Free energy of a sixteen-vertex model on the square lattice

Each edge of the infinite square lattice is empty (0) or carries a bond (1). A vertex has Boltzmann weight 1 with no bond, two bonds in line or four bonds; 2 with one bond or two bonds at a right angle; and is otherwise forbidden. Bound κ = lim Z^(1/N), where Z sums these weights on a rectangle of N vertices, with the outgoing edges free. The free energy per vertex is −kT ln κ.

Bounds are rounded outwards (lower ones down, upper ones up). Gaps and percentages come from the printed numbers.

Let λₙ and μₙ be the growth factors of Z per row on an open strip and on a cylinder, with rows of n vertices. Building Z column by column instead uses a matrix S that is symmetric, because the weights are mirror symmetric. Rayleigh's principle for S, with half of a strip as trial vector, gives κ^(n−m) ≥ λₙ/λₘ for even m < n, and tr Sⁿ gives κⁿ ≤ μₙ for even n (Calkin–Wilf).

Each growth factor is the top eigenvalue of a transfer matrix T, in which a row stands for the n edges that lead to the next. Rows equivalent under spatial symmetry form one class. Entry (i, j) sums the weights of all rows of class j that can follow one of class i. Rows that are forbidden, or that nothing can follow, are left out.

With no vertices a row is one free edge, so λ₀ = 2.
Strip of 1, on 0, 1: T = [6 6; 6 2], so λ₁ = 4 + 2√10 ≈ 10.325.
Strip of 2, on 00, 01, 11: T = [18 36 20; 18 26 6; 20 12 2] has the characteristic factor x³ − 46x² − 564x + 3416, so λ₂ ≈ 55.109.
Cylinder of 2, joined both ways round, on 00, 01, 11: T = [10 20 12; 10 14 2; 12 4 2] has the characteristic factor x³ − 26x² − 164x + 1256, so μ₂ ≈ 30.065.
Strip of 3, on 000, 001, 010, 011, 101, 111: T = [54 108 54 120 52 64; 54 70 60 82 18 20; 54 120 18 36 64 20; 60 82 18 26 20 6; 52 36 64 40 6 6; 64 40 20 12 6 2] maps (57, 41, 42, 31, 30, 23) to (16526, 12010, 12250, 9082, 8686, 6726), so 8686/30 ≤ λ₃ ≤ 9082/31. Numerically, λ₃ ≈ 291.64.
Cylinder of 3, on 000, 001, 011, 111: T = [26 78 84 32; 26 66 52 12; 28 52 26 2; 32 36 6 2] maps (53, 40, 30, 23) to (7754, 5854, 4390, 3362), so 3362/23 ≤ μ₃ ≤ 5854/40. Numerically, μ₃ ≈ 146.32.
Strip of 4, on 0000, 0001, 0010, 0011, 0101, 0110, 0111, 1001, 1011, 1111: T = [162 324 324 360 312 180 384 164 352 208; 162 218 336 230 230 192 268 54 112 64; 162 336 234 246 246 54 120 176 260 64; 180 230 246 226 112 60 82 52 82 20; 156 230 246 112 226 60 82 60 82 20; 180 384 108 120 120 18 36 208 128 20; 192 268 120 82 82 18 26 64 40 6; 164 108 352 104 120 208 128 18 36 20; 176 112 260 82 82 64 40 18 26 6; 208 128 128 40 40 20 12 20 12 2] maps (59, 43, 43, 32, 31, 33, 24, 31, 23, 18) to (90694, 66040, 66816, 49598, 48316, 50546, 37408, 48186, 35882, 27680), so 50546/33 ≤ λ₄ ≤ 35882/23. Numerically, λ₄ ≈ 1546.7.
Cylinder of 4, on 0000, 0001, 0011, 0101, 0111, 1111: T = [82 328 368 152 384 112; 82 286 244 122 196 32; 92 244 178 56 84 12; 76 244 112 122 84 12; 96 196 84 42 38 2; 112 128 48 24 8 2] maps (35, 25, 19, 18, 14, 11) to (27406, 19948, 15018, 14392, 11166, 8598), so 8598/11 ≤ μ₄ ≤ 14392/18. Numerically, μ₄ ≈ 793.47.

Each eigenvalue lies between a Rayleigh quotient and the largest ratio (Tv)ᵢ/vᵢ of a positive vector (Collatz–Wielandt), and what follows uses those enclosures unrounded, or the exact values. The table skips some odd n, takes the best m, and gives the least gap so far in ln κ over the estimated entropy, Δ ≈ 1.11 per vertex.
n | m | κ ≥ | κ ≤ | gap/Δ | time
1 | 0 | 5.1622 | – | – | <0.01 s
2 | 0 | 5.2492 | 5.4832 | 3.9% | <0.01 s
3 | 2 | 5.2919 | – | 3.2% | <0.01 s
4 | 2 | 5.2977 | 5.3075 | 0.17% | <0.01 s
5 | 4 | 5.3005 | – | 0.12% | <0.01 s
6 | 4 | 5.30092 | 5.30144 | 0.0088% | <0.01 s
8 | 6 | 5.301136 | 5.301166 | 0.00051% | <0.01 s
10 | 8 | 5.3011497 | 5.3011516 | 3.2×10⁻⁵% | 0.01 s
12 | 10 | 5.30115061 | 5.30115072 | 1.9×10⁻⁶% | 0.05 s
14 | 12 | 5.3011506680 | 5.3011506748 | 1.2×10⁻⁷% | 0.2 s

Parity matters here: λ₂/λ₁ = 5.338 exceeds κ and μ₃^(1/3) = 5.270 is below κ. In ln κ, the row n = 4 lies 0.059% of Δ below the best lower bound and 0.11% above the best upper one, whereas the naive λ₄^(1/4) = 6.271 lies 15% above the upper.

Altogether 1.6679239041 ≤ ln κ ≤ 1.6679239055. Averaging each vertex weight independently, like Pauling, gives κ ≈ 4 × 20/16 = 5.0000, whose logarithm lies 5.3% of Δ below the lower bound.